Bound states of a network with seven attractive vertices and four leads

The wires are BE, DH, FG, GH, IK, IL of length 1; AB, AC, AE, BD, DF, FI, IJ, KL of length 2. Half-infinite leads start at G, H, J and L. A continuous ψ has the energy ∫ψ′² + Σαψ(vertex)², with α = −3/2 at A, B, E, H and K; α = −1 at J; α = −1/2 at D; α = 0 at C, F, G, I and L. Count the levels λ = −κ² below the continuum, and bound them.

Bounds on λ and κ are rounded outwards (lower ones down, upper ones up), and for the supersolution κ coth κℓ is rounded down and κ/sinh κℓ up. Percentages and factors come from the printed bounds, and are rounded up.

For given vertex values, named after the vertices, the least energy is approached with ψ linear on the wires and nearly constant on the leads:

B²/2 + C²/2 + 3D²/2 + 2F² + 2G² + H²/2 + 3I² − J²/2 + 3L²/2 − AB − AC − AE − BD − 2BE − DF − 2DH − 2FG − FI − 2GH − IJ − 2IK − 2IL − KL
= (1/2)(C − A)² − (1/2)(J + I)² − (1/2)(A + B + E)² + (1/2)(E − B)² + (1/2)(B − D)² + (D − F/2 − H)² + 2(G − F/2 − H/2)² − (H + F)² + (9/4)(F − 2I/9)² + (61/18)(I − 18K/61 − 18L/61)² − (18/61)(K + 97L/36)² + (241/72)L².

With four negative squares, there are exactly four negative levels.

Cutting every wire at its midpoint lowers all levels, and forcing ψ = 0 at a vertex's neighbours raises the lowest. Either way, each attractive vertex is left at the centre of a star, whose κ solves one equation.

vertex | cut star | pinned star
A | κ[3 tanh(κ)] = 3/2, κ ≤ 0.772 | unbound: Σ1/ℓ = 3/2 ≥ 3/2
B | κ[tanh(κ/2) + 2 tanh(κ)] = 3/2, κ ≤ 0.845 | unbound: Σ1/ℓ = 2 ≥ 3/2
D | κ[tanh(κ/2) + 2 tanh(κ)] = 1/2, κ ≤ 0.461 | unbound: Σ1/ℓ = 2 ≥ 1/2
E, K | κ[tanh(κ/2) + tanh(κ)] = 3/2, κ ≤ 1.133 | unbound: Σ1/ℓ = 3/2 ≥ 3/2
H | κ[1 + 2 tanh(κ/2)] = 3/2, κ ≤ 0.838 | unbound: Σ1/ℓ = 2 ≥ 3/2
J | κ[1 + tanh(κ)] = 1, κ ≤ 0.64 | κ[1 + coth(2κ)] = 1, κ ≥ 0.398

So −1.29 ≤ λ₁ ≤ −0.158.

For given vertex values, the least energy plus κ²∫ψ² is a quadratic form. Its matrix Q has the diagonal α + κ×(leads) + Σκ coth κℓ and the off-diagonals −κ/sinh κℓ. At κ = 0.89, (κ coth κℓ, κ/sinh κℓ) is (1.251, 0.880) for ℓ = 1; (0.942, 0.309) for ℓ = 2. Rounded down and applied to (42, 64, 14, 11, 100, 3, 3, 7, 1, 1, 2, 1), Q gives

A: 1.326×42 − 0.309×(64 + 14 + 100) = 0.69
B: 1.635×64 − 0.309×(42 + 11) − 0.880×100 = 0.263
C: 0.942×14 − 0.309×42 = 0.21
D: 2.635×11 − 0.309×(64 + 3) − 0.880×7 = 2.122
E: 0.693×100 − 0.309×42 − 0.880×64 = 0.002
F: 3.135×3 − 0.309×(11 + 1) − 0.880×3 = 3.057
G: 3.392×3 − 0.880×(3 + 7) = 1.376
H: 1.892×7 − 0.880×(11 + 3) = 0.924
I: 4.386×1 − 0.309×(3 + 1) − 0.880×(2 + 1) = 0.51
J: 0.832×1 − 0.309×1 = 0.523
K: 0.693×2 − 0.880×1 − 0.309×1 = 0.197
L: 3.083×1 − 0.880×1 − 0.309×2 = 1.585

Such a positive vector with no negative row (a supersolution) makes Q positive semidefinite, so λ₁ ≥ −0.7921. In general Q has one negative pivot for each level below −κ². Take the pivots from A to L.

At κ = 0.888 they are 1.32, 1.56, 0.865, 2.57, 0.0059, 3.00, 3.13, 0.510, 4.34, 0.806, 0.507, 2.42, and at 0.887 the negative one is H's −0.81, so −0.7886 ≤ λ₁ ≤ −0.7867.
At κ = 0.673 they are 0.812, 1.01, 0.567, 2.04, −1.28, 2.62, 2.64, 0.700, 3.77, 0.406, 0.168, 0.0038, and at 0.672 the negative ones are E's −1.3 and L's −0.026, so −0.4530 ≤ λ₂ ≤ −0.4515.
At κ = 0.451 they are 0.386, 0.328, −0.622, 1.95, 4.57, 2.22, 2.16, 0.00044, −42.4, 0.084, 0.217, 1.36, and at 0.45 the negative ones are C's −0.64, H's −0.0028 and L's −2.0, so −0.20341 ≤ λ₃ ≤ −0.20250.
At κ = 0.394 they are 0.298, 0.066, −7.18, 1.71, 2.26, 2.13, 2.05, −0.190, 3.33, −0.068, 0.123, 0.151, and at 0.393 the negative ones are C's −7.9, H's −0.19, J's −0.069 and L's −0.0035, so −0.15524 ≤ λ₄ ≤ −0.15444.

Against those upper bounds, κ² of the deepest cut stars overstates the binding energies by at most 64%, a factor of 2.9, a factor of 3.6 and a factor of 4.6, and the supersolution, with κ set just above the numerical ground state's, overstates the first by at most 0.69%.